Band bottom of a hexagonal array of quantum dots with plane group p3

A particle in the infinite continuum has H = −∇²/(4π²) + V. The cell is spanned by two unit vectors 120° apart. With centres in fractional coordinates, V = −15 in discs of radius 0.18 centred at (0.05, 1/4), (0.2, 0.95) and (3/4, 0.8); and V = 0 elsewhere. Bound its least energy E₀.

Bounds are rounded outwards (lower ones down, upper ones up), and each term in a sum's upper bound is rounded up. Percentage widths come from the printed numbers.

The discs fill f = 3×π×0.18²/(√3/2) ≈ 0.3526026 of the cell. So ⟨V⟩ ≈ −5.28904, its variance is σ² ≈ 51.36, and −15 ≤ E₀ ≤ −5.28. Wave vectors are listed in the reciprocal basis, so exp(2πi G·r) is periodic for integers G = (h, j), and |G|² = (4/3)[h² + hj + j²]. The ground state is periodic, and every wave but the constant has kinetic energy t = |G|² ≥ 4/3. Temple's bound fails, since 4/3 − 15 doesn't exceed ⟨V⟩. Capping all those t at 4/3 lowers H to 4/3 + V minus 4/3 times the projector on the constant. So E is a lower bound if 4/3 + V − E is positive, with harmonic mean at least 4/3. At E = −14.17 that mean is 1/(0.3526026/(4/3 − 0.83) + 0.6473974/(4/3 + 14.17)) ≈ 1.347.

The Fourier coefficients are V(G) = V f F S, where F = 2J₁(x)/x at x = 2π|G| × radius, and S is the mean of exp(−2πi G·r) over the centres. Let w sum |V(G)|² over a set of equivalent G, so that by Parseval the w total σ². Off the constant, H ≥ t − 15, so by the Schur complement any E below −41/3 with Σ w/(t − 15 − E) ≤ ⟨V⟩ − E is a lower bound. Try E = −16.36, with F and w calculated from unrounded values:

G | count | t | x | F | S | w | w/(t + 1.36) ≤
(1, 0) | 6 | 4/3 | 1.31 | 0.801 | 0.420 − 0.087i | 19.83 | 7.363
(1, 1) | 6 | 4 | 2.26 | 0.483 | −0.224 − 0.484i | 11.134 | 2.078
(2, 0) | 6 | 16/3 | 2.61 | 0.358 | −0.333 − 0.392i | 5.693 | 0.851
(1, 2) | 6 | 28/3 | 3.46 | 0.090 | −0.243 − 0.363i | 0.261 | 0.025
(2, 1) | 6 | 28/3 | 3.46 | 0.090 | −0.495 − 0.856i | 1.34 | 0.126
(3, 0) | 6 | 12 | 3.92 | −0.017 | −0.074 − 0.407i | 0.00878 | 0.001
(2, 2) | 6 | 16 | 4.52 | −0.105 | −0.103 − 0.317i | 0.205 | 0.012
(1, 3) | 6 | 52/3 | 4.71 | −0.119 | 0.616 − 0.056i | 0.914 | 0.049
(3, 1) | 6 | 52/3 | 4.71 | −0.119 | −0.270 − 0.196i | 0.265 | 0.015

The remaining 11.7, or 23% of σ², has t ≥ 64/3 and adds at most 0.516. The total, 11.036, is under ⟨V⟩ − E ≥ 11.070, so E₀ ≥ −16.36, which is worse than −14.17, and even than min V.

In real space, cut out a disc of radius 0.198 around each dot, with a free (Neumann) wall, which can only lower the energy. These don't overlap, and H ≥ 0 between them. At E = −13.22 the radial solution J₀(qr) has q ≈ 8.383, no node, and u′/u ≈ −9.25 at r = 0.18. The outer solution, with decay rate 22.85 and no slope at the wall, has the lower value −9.32 there. Joined, they make a positive u with Hu ≥ Eu, so E₀ ≥ −13.22, which is better than −14.17.

Now keep all waves below t = Λ, and write [g] for a function's matrix in them. Schur's bound subtracts ([V²] − [V]²)/(Λ − 15 − E) from [V]. Capping the kinetic energy at Λ replaces [V] by [1/(Λ + V − E)]⁻¹ − Λ + E, since a positive g is at least [1/g]⁻¹. Either way, E is a lower bound if t plus that matrix has no eigenvalue below E.

waves | Λ | Ritz (upper) | Schur | capped | width/(⟨V⟩ − E₀) | time
1 | 4/3 | −5.28 | −17.78 | −14.17 | 126% | 8 ms
7 | 4 | −9.92 | −17.28 | −13.46 | 50% | 10 ms
19 | 28/3 | −11.45 | −14.65 | −12.84 | 20% | 11 ms
73 | 28 | −12.24 | −12.55 | −12.46 | 3.1% | 35 ms
199 | 76 | −12.321 | −12.368 | −12.364 | 0.61% | 0.2 s
595 | 676/3 | −12.3329 | −12.3413 | −12.3411 | 0.12% | 3.4 s

So −12.3411 ≤ E₀ ≤ −12.3329. From 73 waves on, the width falls about as Λ^−1.6. The Ritz state has kinetic energy 1.8, and 94% of its weight in the discs, which fill 35%.

Second-order perturbation theory has Σw/t ≈ 14.873 + 2.784 + 1.067 + 0.028 + 0.144 + 0.001 + 0.013 + 0.053 + 0.015, plus at most 0.549. Its energy, in [−24.82, −24.26], is provably too low.

At other strengths:

V scaled by | ⟨V⟩ | capped, one wave | E₀ from 199 waves
−1 | 5.29 | 0.44 | [0.935, 0.945]
0.25 | −1.32 | −3.01 | [−2.327, −2.320]
1 | −5.29 | −14.17 | [−12.364, −12.321]
4 | −21.16 | −59.15 | [−56.51, −56.37]